Anticommutators of three-fermion operators for the Hubbard model on an infinite chain with bonds up to third neighbours

The number of electrons is free. h is the hopping below for each spin, plus U(n↑ − ½)(n↓ − ½) on each site of one cell. H is the sum of h over all shifts of the site numbers. Enclose the ground-state energy per site, e₀, for
  (a) the hopping (−2c₁†c₂ − c₁†c₃ − 4c₁†c₄ + h.c.), with U = 8
  (b) the hopping (−c₁†c₂ − c₁†c₃ − 4c₁†c₄ + h.c.), with U = 16
  (c) the hopping (−4c₁†c₂ − c₁†c₃ − c₁†c₄ + h.c.), with U = 8

Bounds are rounded outwards (lower ones down, upper ones up). Percentages come from the rounded numbers as printed.

(a) For the annihilator χ of one site and spin, let ζ = 2n − 1 for the opposite spin there. Let η be (U/8)ζχ plus each neighbour's annihilator times a share of that bond's hopping. Then η†η + ηη† is the number r², the sum of the squared coefficients. With A = rχ + η and B = rχ − η, A†A + BB† = 2r(r + K), where K is the site's shares of the bonds plus half its interaction. So K ≥ −r. Take, for one translate of each site,
  at c₄, η = ζc₄ − 2c₁ − (1/2)c₂ − c₃ − c₅ − (1/2)c₆ − 2c₇, r² = 1 + 4 + 1/4 + 1 + 1 + 1/4 + 4 = 23/2
Each bond's two shares add up to its hopping, so H is the sum of the K over sites and spins, and e₀ ≥ −2(√46/2) = −√46 ≥ −6.7824.

For an upper bound, use a product of dimers, between which hopping has mean 0. A dimer with hopping t and repulsions U and U′ has the ground-state energy −√(4t² + (U + U′)²/16), and a lone electron has −U/4. Take the dimer 2–5, repeated every two sites. Averaging over two cells, e₀ ≤ (−√(64 + 16))/2 = −2√5 ≤ −4.4721.

Hence −6.7824 ≤ e₀ ≤ −4.4721, a gap of 93% of the trial energy's depth below the level of separate atoms (at −2).

(b) Take, for one translate of each site,
  at c₄, η = 2ζc₄ − 2c₁ − (1/2)c₂ − (1/2)c₃ − (1/2)c₅ − (1/2)c₆ − 2c₇, r² = 4 + 4 + 1/4 + 1/4 + 1/4 + 1/4 + 4 = 13
So e₀ ≥ −2(√13) = −2√13 ≥ −7.2112.

Take the dimer 2–5, repeated every two sites. Averaging over two cells, e₀ ≤ (−√(64 + 64))/2 = −4√2 ≤ −5.6568.

Hence −7.2112 ≤ e₀ ≤ −5.6568, a gap of 94% of the trial energy's depth below the level of separate atoms (at −4).

(c) Take, for one translate of each site,
  at c₄, η = ζc₄ − (1/2)c₁ − (1/2)c₂ − 2c₃ − 2c₅ − (1/2)c₆ − (1/2)c₇, r² = 1 + 1/4 + 1/4 + 4 + 4 + 1/4 + 1/4 = 10
So e₀ ≥ −2(√10) = −2√10 ≥ −6.3246.

Take the dimer 2–3, repeated every two sites. Averaging over two cells, e₀ ≤ (−√(64 + 16))/2 = −2√5 ≤ −4.4721.

Hence −6.3246 ≤ e₀ ≤ −4.4721, a gap of 75% of the trial energy's depth below the level of separate atoms (at −2).